Three electrons on a ring with a barrier

Three electrons (ħ = m = 1) move in the continuum on a ring of circumference 4, with −2 ≤ x ≤ 2, in the potential v(x) = 0.2χ[−0.5, 0.5], where χ is 1 on its interval and 0 elsewhere. They have the softened Coulomb repulsion w(r) = 2/√(r² + 0.0625) along the chord r = (4/π)|sin(πΔx/4)|. E is the lowest doublet without flux. What does a flux Φ of half a quantum do?

Bounds, including those on w and one-electron levels, are rounded outwards (lower ones down, upper ones up). Gaps come from the printed numbers.

The lowest one-electron levels are:
Φ | orbital | free wavenumber | energy to first order in v | certified at least
0 | 1 | 0 | 0 + 0.050 | 0.046
0 | 2, 3 | ±(1/2)π | 1.234 + 0.050 ± 0.032 | 1.251, 1.317
0 | 4, 5 | ±π | 4.935 + 0.050 ± 0 | 4.984, 4.985
½ | 1, 2 | ±(1/4)π | 0.308 + 0.050 ± 0.045 | 0.313, 0.400
½ | 3, 4 | ±(3/4)π | 2.776 + 0.050 ± 0.015 | 2.810, 2.842
Dropping w gives E ≥ 2 × 0.046 + 1.251 = 1.343, and w ≥ w(4/π) ≥ 1.541 for each of three pairs raises that to 5.966.

A preliminary trial state gives E ≤ 8.54. Bazley's inequality w ≥ P[P(w + c)⁻¹P]⁻¹P − c holds for any projection P and shift c > 0. If P keeps the orbital products with energy under the cutoff 8.54 + 3c, all others stay at or above 8.54, and a finite matrix gives the bound. Projected singly, the pairs in the orbitals (1,1,2), even or odd under exchange, would trade means for harmonic means:
pair | number | ⟨w⟩ | 1/⟨1/(w + 2)⟩ − 2
(1,1) even | 1 | 3.006 | 2.533
(1,2) odd | 1.5 | 3.002 − 1.103 ≈ 1.899 | 1.837
(1,2) even | 0.5 | 3.002 + 1.103 ≈ 4.105 | 3.525
First order is about 1.343 + 3.006 + 1.5 × 1.899 + 0.5 × 4.105 ≈ 9.250. The cutoff 14.54 keeps 56 doublets and gives 8.492. The best trial state's main configurations in the first eight orbitals have these uncertified weights.
orbitals | energy | in that matrix's lowest state | in the best trial state
(1,1,2) | 2 × 0.046 + 1.251 = 1.343 | 0.8652 | 0.8555
(2,3,3) | 1.251 + 2 × 1.317 = 3.885 | 0.0847 | 0.0874
(1,2,5) | 0.046 + 1.251 + 4.985 = 6.282 | 0.0214 | 0.0239
(1,3,4) | 0.046 + 1.317 + 4.984 = 6.347 | 0.0206 | 0.0230
(1,2,3) | 0.046 + 1.251 + 1.317 = 2.614 | 0.0036 | 0.0036
(2,4,4) | 1.251 + 2 × 4.984 = 11.219 | 0.0014 | 0.0017
(2,5,5) | 1.251 + 2 × 4.985 = 11.221 | 0.0014 | 0.0017
all others | – | 0.0017 | 0.0032

Rayleigh–Ritz gives upper bounds, and gaps are relative to w's effect, 7.18.
c | cutoff | states | lower | upper | gap | time
2 | 14.54 | 56 | 8.492 | 8.545 | 0.74% | 30 ms
7 | 29.54 | 152 | 8.5210 | 8.5294 | 0.12% | 40 ms
15 | 53.54 | 402 | 8.52610 | 8.52710 | 0.014% | 0.14 s
30 | 98.54 | 978 | 8.52673 | 8.52689 | 0.0022% | 0.56 s
So 8.52673 ≤ E ≤ 8.52689. The trial state has ⟨Σw⟩ ≈ 6.65 and largest natural occupations 1.768, 0.975, 0.202, 0.028.

The same method encloses the other states.
state | bound without w | main orbitals and weight | lower | upper | minus E
lowest quartet at Φ = 0 | 2.614 | (1,2,3), 99% | 8.766675 | 8.766765 | [0.239785, 0.240035]
lowest doublet at Φ = ½ | 1.026 | (1,1,2), 85% | 8.22051 | 8.22067 | [−0.30638, −0.30606]
lowest quartet at Φ = ½ | 3.523 | (1,2,3), 99% | 9.672890 | 9.672980 | [1.146000, 1.146250]
The flux lowers the ground state by between 0.30606 and 0.30638. The ground state is a doublet at both fluxes.

Other repulsions give:
w | ground state at Φ = 0 | at Φ = ½ | shift
0.2/√(r² + 0.0625) | doublet [2.12579, 2.12584] | doublet [1.81128, 1.81133] | [−0.31456, −0.31446]
0.5/√(r² + 0.0625) | doublet [3.26566, 3.26578] | doublet [2.95411, 2.95423] | [−0.31167, −0.31143]
1/√(r² + 0.0625) | doublet [5.09054, 5.09085] | doublet [4.78210, 4.78242] | [−0.30875, −0.30812]
3/√(r² + 0.0625) | doublet [11.77341, 11.77396] | doublet [11.46729, 11.46784] | [−0.30667, −0.30557]